Temple's inequality for a lattice exciton on a ring of seven sites

The bonds ⟨ij⟩ are 1–2, 1–7, 2–3, 3–4, 4–5, 5–6, 6–7. An electron hops with amplitude −t and a hole with −t′. They have energy U on the same site and V on bonded sites. Enclose the lowest eigenvalue E₀ for
  (a) t = 1; t′ = 2; U = −2; V = −2
  (b) t = 1; t′ = 4; U = −4; V = −2
  (c) t = 1; t′ = 4; U = −12; V = −2

Bounds on energies and overlaps are rounded outwards (lower ones down, upper ones up). Percentages come from the rounded numbers as printed.

(a) Let ψ depend on the particles' sites, in the order named. No off-diagonal element is positive, so by Perron–Frobenius some ground state is nonnegative and has every symmetry. Up to the site permutations (1 2 3 4 5 6 7) and (1 2)(3 7)(4 6), the amplitudes (with their weights) are ψ₁ on [1,1] (7), ψ₂ on [1,2] (14), ψ₃ on [1,3] (14), ψ₄ on [1,4] (14). The weight w counts the configurations that share an amplitude. H is symmetric for the squared norm Σ wψ², and ⟨H⟩ = Σ wψ(Hψ)/Σ wψ². On the amplitudes, H acts as
  (Hψ)₁ = −2ψ₁ − 6ψ₂
  (Hψ)₂ = −3ψ₁ − 2ψ₂ − 3ψ₃
  (Hψ)₃ = −3ψ₂ − 3ψ₄
  (Hψ)₄ = −3ψ₃ − 3ψ₄

Delete row and column 2. What is left maps (1, 2, 3) to (−2, −9, −15), so none of its levels is below the smallest entry-by-entry ratio of the second vector to the first (Barta). By interlacing, the second level of these equations is at least β = −5. Then ⟨(H − E₀)(H − β)⟩ ≥ 0 gives E₀ ≥ ⟨H⟩ − σ²/(β − ⟨H⟩), for a state of variance σ² with ⟨H⟩ < β (Temple), while E₀ ≤ ⟨H⟩.

ψ = (4, 3, 2, 1) has Hψ = (−26, −24, −12, −9), and
  ⟨ψ|ψ⟩ = 112 + 126 + 56 + 14 = 308
  ⟨ψ|Hψ⟩ = −728 − 1008 − 336 − 126 = −2198
  ⟨Hψ|Hψ⟩ = 4732 + 8064 + 2016 + 1134 = 15946
So ⟨H⟩ = −2198/308 = −157/22 ≤ −7.1363 and σ² = 15946/308 − (2198/308)² ≈ 0.8450. In terms of the three sums, Temple's bound is (β⟨ψ|Hψ⟩ − ⟨Hψ|Hψ⟩)/(β⟨ψ|ψ⟩ − ⟨ψ|Hψ⟩), so E₀ ≥ [−5·(−2198) − 15946]/[−5·308 + 2198] = −354/47 ≥ −7.5320.

ψ = (14, 12, 7, 5) has Hψ = (−100, −87, −51, −36), and
  ⟨ψ|ψ⟩ = 1372 + 2016 + 686 + 350 = 4424
  ⟨ψ|Hψ⟩ = −9800 − 14616 − 4998 − 2520 = −31934
  ⟨Hψ|Hψ⟩ = 70000 + 105966 + 36414 + 18144 = 230524
So ⟨H⟩ = −31934/4424 = −2281/316 ≤ −7.2183 and σ² = 230524/4424 − (31934/4424)² ≈ 0.0030. Then E₀ ≥ [−5·(−31934) − 230524]/[−5·4424 + 31934] = −5061/701 ≥ −7.2197. This state's squared overlap with the ground state is at least (β − ⟨H⟩)/(β − E₀) (Eckart), and so by the lower bound at least 0.999.

Hence −7.2197 ≤ E₀ ≤ −7.2183, a gap of 0.027% of the trial energy's depth below the best unsymmetrized configuration (at −2). Numerically (uncertified) E₀ ≈ −7.21880, so the lower bound has 64% of the slack.

(b) Now
  (Hψ)₁ = −4ψ₁ − 10ψ₂
  (Hψ)₂ = −5ψ₁ − 2ψ₂ − 5ψ₃
  (Hψ)₃ = −5ψ₂ − 5ψ₄
  (Hψ)₄ = −5ψ₃ − 5ψ₄

Delete row and column 2. What is left maps (1, 2, 3) to (−4, −15, −25), so β = −25/3.

ψ = (4, 3, 2, 1) has Hψ = (−46, −36, −20, −15), and
  ⟨ψ|ψ⟩ = 112 + 126 + 56 + 14 = 308
  ⟨ψ|Hψ⟩ = −1288 − 1512 − 560 − 210 = −3570
  ⟨Hψ|Hψ⟩ = 14812 + 18144 + 5600 + 3150 = 41706
So ⟨H⟩ = −3570/308 = −255/22 ≤ −11.5909 and σ² = 41706/308 − (3570/308)² ≈ 1.0599. Then E₀ ≥ [−(25/3)·(−3570) − 41706]/[−(25/3)·308 + 3570] = −2562/215 ≥ −11.9163.

ψ = (14, 11, 7, 5) has Hψ = (−166, −127, −80, −60), and
  ⟨ψ|ψ⟩ = 1372 + 1694 + 686 + 350 = 4102
  ⟨ψ|Hψ⟩ = −16268 − 19558 − 7840 − 4200 = −47866
  ⟨Hψ|Hψ⟩ = 192892 + 225806 + 89600 + 50400 = 558698
So ⟨H⟩ = −47866/4102 = −3419/293 ≤ −11.6689 and σ² = 558698/4102 − (47866/4102)² ≈ 0.0372. Then E₀ ≥ [−(25/3)·(−47866) − 558698]/[−(25/3)·4102 + 47866] ≥ −11.6801. This state's squared overlap with the ground state is at least 0.996.

Hence −11.6801 ≤ E₀ ≤ −11.6689, a gap of 0.15% of the trial energy's depth below the best unsymmetrized configuration (at −4). Numerically E₀ ≈ −11.6719, so the lower bound has 73% of the slack.

(c) Now
  (Hψ)₁ = −12ψ₁ − 10ψ₂
  (Hψ)₂ = −5ψ₁ − 2ψ₂ − 5ψ₃
  (Hψ)₃ = −5ψ₂ − 5ψ₄
  (Hψ)₄ = −5ψ₃ − 5ψ₄

Delete row and column 1. What is left maps (1, 1, 1) to (−7, −10, −10), so β = −10.

ψ = (4, 2, 1, 0) has Hψ = (−68, −29, −10, −5), and
  ⟨ψ|ψ⟩ = 112 + 56 + 14 = 182
  ⟨ψ|Hψ⟩ = −1904 − 812 − 140 = −2856
  ⟨Hψ|Hψ⟩ = 32368 + 11774 + 1400 + 350 = 45892
So ⟨H⟩ = −2856/182 = −204/13 ≤ −15.6923 and σ² = 45892/182 − (2856/182)² ≈ 5.9053. Then E₀ ≥ [−10·(−2856) − 45892]/[−10·182 + 2856] = −619/37 ≥ −16.7298.

ψ = (15, 6, 2, 1) has Hψ = (−240, −97, −35, −15), and
  ⟨ψ|ψ⟩ = 1575 + 504 + 56 + 14 = 2149
  ⟨ψ|Hψ⟩ = −25200 − 8148 − 980 − 210 = −34538
  ⟨Hψ|Hψ⟩ = 403200 + 131726 + 17150 + 3150 = 555226
So ⟨H⟩ = −34538/2149 = −4934/307 ≤ −16.0716 and σ² = 555226/2149 − (34538/2149)² ≈ 0.0665. Then E₀ ≥ [−10·(−34538) − 555226]/[−10·2149 + 34538] ≥ −16.0827. This state's squared overlap with the ground state is at least 0.998.

Hence −16.0827 ≤ E₀ ≤ −16.0716, a gap of 0.27% of the trial energy's depth below the best unsymmetrized configuration (at −12). Numerically E₀ ≈ −16.0760, so the lower bound has 60% of the slack.